Blume–Capel model on the diamond lattice, with J₁, J₂, J₃, h and D

The infinite diamond lattice has sites (0,0,0), (1,1,1), repeated with periods (2,2,0), (2,0,2) and (0,2,2), with metric R² = x² + y² + z². Each site has a spin S = 0 or ±1, and H = Σ J SᵢSⱼ + Σ D Sᵢ² − Σ h Sᵢ, counting each pair once, with couplings labelled by symmetry class.

class | R² | example | pairs per site
1 | 3 | (0,0,0) to (1,1,1) | 2
2 | 8 | (0,0,0) to (2,2,0) | 6
3 | 11 | (0,0,0) to (−3,1,1) | 6

Bound the ground-state energy per site, E₀, for (J₁, J₂, J₃, h, D) = (5, 1, −1, 10, 10), (10, 5, 1, 27, 4) and (3, 1, 1, 33, 7).

With spatial averages M = ⟨S⟩, Q = ⟨S²⟩ and C = ⟨SᵢSⱼ⟩, the energy per site is E = 2J₁C₁ + 6J₂C₂ + 6J₃C₃ − hM + DQ. An inequality that holds in every state of a small cluster can be averaged over all the cluster's symmetry images. That makes it a linear constraint on these moments in any configuration, periodic or not. Below, a, b, c, … are the values on a cluster's sites, in order, and brackets give the classes of their pairs. Each step adds a constraint that the last optimum violates, and minimizes E again. The steps were picked from a wider search, with the final certificate known.

For (5, 1, −1, 10, 10), E = −10M + 10Q + 10C₁ + 6C₂ − 6C₃. Term by term, E ≥ −32 at the moments (M, Q, C₁, C₂, C₃) = (1, 0, −1, −1, 1).
On the site a (0,0,0), the integer N = a has ⟨N⟩ = M and ⟨N²⟩ = Q, so N(N−1) ≥ 0 gives L₁ = −M + Q ≥ 0. It was −1 at the last optimum; now linear programming gives E ≥ −22 at (1, 1, −1, −1, 1).
On (0,0,0), (1,1,1) [in class 1], (a+b)(a+b−1) ≥ 0 gives L₂ = −M + Q + C₁ ≥ 0. It was −1; now E ≥ −12 at (1, 1, 0, −1, 1).
On the tetrahedron a (3,1,−1), b (2,−2,0), c (0,0,0), d (2,0,2) [bc, bd, cd in class 2; ab, ac, ad in 3], N = b+c+d−a has ⟨N⟩ = 2M and ⟨N²⟩ = 4Q + 6C₂ − 6C₃, so N(N−1) ≥ 0 gives L₃ = −M + 2Q + 3C₂ − 3C₃ ≥ 0. It was −5; now E ≥ −4 at (0, 1, −1, −1, −1/3).
On the centred tetrahedron a (0,0,0), b (2,2,0), c (1,1,1), d (2,0,2), e (0,2,2) [ac, bc, cd, ce in 1; ab, ad, ae, bd, be, de in 2], N = a+b+2c+d+e has ⟨N⟩ = 6M and ⟨N²⟩ = 8Q + 16C₁ + 12C₂, so (N−1)(N−2) ≥ 0 gives L₄ = 1 − 9M + 4Q + 8C₁ + 6C₂ ≥ 0. It was −9; now E ≥ −26/7 at (−1/7, 6/7, −1, 8/21, 1).
On the tetrahedron a (0,0,0), b (2,2,0), c (3,−1,1), d (1,1,1) [ad, bd in 1; ab, cd in 2; ac, bc in 3], N = a+b−c+d has ⟨N⟩ = 2M and ⟨N²⟩ = 4Q + 4C₁ − 4C₃, so N(N−1) ≥ 0 gives L₅ = −M + 2Q + 2C₁ − 2C₃ ≥ 0. It was −15/7; now E ≥ −1/2 at (1/4, 1/4, 0, 1/24, 1/8).
The certificate is E + 1/2 = 3L₂ + L₃ + (1/2)L₄ + (3/2)L₅, in which no term is negative. From above, a search of periodic cells suggests S = +1 at (0,0,0), (1,5,1); otherwise S = 0, with periods (2,0,2), (2,4,−2), (−2,4,2) (8-site cell). Per cell SᵢSⱼ sums to 0 over 16, 2 over 48 and 6 over 48 pairs, which matches the optimum, so E₀ = −1/2.
Relative to the ordering energy (a uniformly random configuration’s energy minus this one’s), 20/3 + 1/2 = 43/6, the gap went 440%, 300%, 160%, 49%, 45%, 0, and dropping one constraint reopens it to 3.0% (L₂), 44% (L₃), 49% (L₄) or 45% (L₅). For general couplings the multipliers are 2h − 2J₁ − 6J₂ − 6J₃ − D on L₁, (4J₁ + 19J₂ + 33J₃ − 7h + 7D)/2 on L₂, (5J₂ + 3J₃ − h + D)/2 on L₃, (h − J₂ − 3J₃ − D)/4 on L₄ and (3h − 15J₂ − 21J₃ − 3D)/4 on L₅. Varying h alone, the proof holds for 10 ≤ h ≤ 76/7.

For (10, 5, 1, 27, 4), E = −27M + 4Q + 20C₁ + 30C₂ + 6C₃. With L₁ to L₅, E ≥ −33 at (7/9, 1, 1, −1, −1).
On (0,0,0), (2,2,0) [in class 2], (a+b)(a+b−1) ≥ 0 gives L₆ = −M + Q + C₂ ≥ 0. It was −7/9; now E ≥ −59/2 at (0, 1, 1/8, −1, −1).
On the regular tetrahedron a (0,0,0), b (−2,2,0), c (−2,0,2), d (0,2,2), add these lines, whose means follow the arrows:
  −(a + b + c + d) → −4M
  ab + ac + ad + bc + bd + cd → 6C₂
Over 3⁴ states the least sum is −2, so L₇ = 1 − 2M + 3C₂ ≥ 0. It was −2; now E ≥ −25 at (−1, 1, −1, −1, −1).
On the sites of L₄, N = a+b+c+d+e has ⟨N⟩ = 5M and ⟨N²⟩ = 5Q + 8C₁ + 12C₂, so N(N−1) ≥ 0 gives L₈ = −5M + 5Q + 8C₁ + 12C₂ ≥ 0. It was −10; now E ≥ −145/8 at (1/4, 1, −7/32, −1/6, −1).
On (0,0,0), (−3,1,1) [in class 3], (a+b)(a+b−1) ≥ 0 gives L₉ = −M + Q + C₃ ≥ 0. It was −1/4; now E ≥ −133/8 at (1/4, 1, −7/32, −1/6, −3/4).
On the sites of L₄, N = a+b+c+d+e has ⟨N⟩ = 5M and ⟨N²⟩ = 5Q + 8C₁ + 12C₂, so (N−1)(N−2) ≥ 0 gives L₁₀ = 2 − 15M + 5Q + 8C₁ + 12C₂ ≥ 0. It was −1/2; now E ≥ −81/5 at (1/5, 1, −3/10, −2/15, −4/5).
On the octahedron a (1,−1,−1), b (2,−2,0), c (0,0,0), d (3,−1,1), e (1,1,1), f (2,0,2), add:
  −(a + b + c + d + e + f) → −6M
  ab + ac + bd + ce + df + ef → 6C₁
  ad + ae + bc + bf + cf + de → 6C₂
  af + be + cd → 3C₃
Over 3⁶ states the least sum is −3, so L₁₁ = 1 − 2M + 2C₁ + 2C₂ + C₃ ≥ 0. It was −16/15; now E ≥ −51/5 at (1/5, 1, −1/5, −1/5, 1/5).
The certificate is E + 51/5 = 2L₇ + (2/5)L₈ + (3/5)L₁₀ + 6L₁₁ + (1 − Q). Take S = −1 where 2x + z ≡ 0, 2 mod 5; otherwise S = +1 (10-site cell). Per cell SᵢSⱼ sums to −4 over 20, −12 over 60 and 12 over 60 pairs, which matches the optimum, so E₀ = −51/5.
Relative to the ordering energy, 8/3 + 51/5 = 193/15, the gap went 177%, 150%, 115%, 62%, 50%, 47%, 0, and dropping one constraint reopens it to 28% (L₇), 8.2% (L₈), 2.3% (L₁₀) or 47% (L₁₁). The simpler choice of S = −1 where z ≡ 0 mod 3; otherwise S = +1 (6-site cell) has moments (1/3, 1, −1/3, 1/9, 1/9), so the certificate's nonzero terms are L₇ = 2/3, L₈ = 2 and L₁₀ = 2/3, and it lies 2·(2/3) + (2/5)·2 + (3/5)·(2/3) = 38/15 above the lower bound.

For (3, 1, 1, 33, 7), E = −33M + 7Q + 6C₁ + 6C₂ + 6C₃. With L₁ to L₁₁, E ≥ −22 at (1, 1, 0, 2/3, 0).
On the sites of L₉, (a+b−1)(a+b−2) ≥ 0 gives L₁₂ = 1 − 3M + Q + C₃ ≥ 0. It was −1; now E ≥ −793/53 at (49/53, 1, 25/106, 22/53, 41/53).
On the sites of L₂, (a+b−1)(a+b−2) ≥ 0 gives L₁₃ = 1 − 3M + Q + C₁ ≥ 0. It was −57/106; now E ≥ −232/17 at (13/17, 1, 5/17, 3/17, 5/17).
On the sites of L₆, (a+b−1)(a+b−2) ≥ 0 gives L₁₄ = 1 − 3M + Q + C₂ ≥ 0. It was −2/17; now E ≥ −68/5 at (11/15, 1, 1/5, 1/5, 1/5).
On the tetrahedron a (3,1,−1), b (2,−2,0), c (0,0,0), d (1,1,1) [cd in 1; ad, bc in 2; ab, ac, bd in 3], N = a+b+c+d has ⟨N⟩ = 4M and ⟨N²⟩ = 4Q + 2C₁ + 4C₂ + 6C₃, so (N−2)(N−3) ≥ 0 gives L₁₅ = 3 − 10M + 2Q + C₁ + 2C₂ + 3C₃ ≥ 0. It was −17/15; now E ≥ −34/3 at (11/15, 1, 1/5, 1/5, 26/45).
On a (1,−1,−1), b (3,1,−1), c (0,0,0), d (2,2,0), e (3,−1,1), f (1,1,1), g (2,0,2) [ac, bd, cf, df, eg, fg in 1; ab, ae, af, be, bf, cd, cg, dg, ef in 2; ad, ag, bc, bg, ce, de in 3], N = a+b+c+d+e+f+g has ⟨N⟩ = 7M and ⟨N²⟩ = 7Q + 12C₁ + 18C₂ + 12C₃, so (N−4)(N−5) ≥ 0 gives L₁₆ = 20 − 63M + 7Q + 12C₁ + 18C₂ + 12C₃ ≥ 0. It was −94/15; now E ≥ −41/4 at (5/8, 5/8, 1/4, 1/2, 1/4).
The certificate is E + 41/4 = (3/4)L₁ + (3/4)L₁₂ + (9/4)L₁₃ + (3/4)L₁₅ + (1/4)L₁₆. Take S = 0 at (0,0,0), (2,2,0), (2,0,2); otherwise S = +1, with periods (4,0,0), (0,4,0), (0,0,4) (8-site cell). Per cell SᵢSⱼ sums to 4 over 16, 24 over 48 and 12 over 48 pairs, which matches the optimum, so E₀ = −41/4.
Relative to the ordering energy, 14/3 + 41/4 = 179/12, the gap went 79%, 32%, 23%, 22%, 7.3%, 0, and dropping one constraint reopens it to 0.78% (L₁), 0.56% (L₁₂), 5.6% (L₁₃), 0.56% (L₁₅) or 7.3% (L₁₆). As Q = 5/8 + (9/8)L₁ − (15/8)L₁₂ + (3/8)L₁₃ + (9/8)L₁₅ − (1/8)L₁₆, any configuration within ε of E₀ has 5/8 − (5/2)ε ≤ Q ≤ 5/8 + (3/2)ε.

The searches whose results were kept took 0.8 s.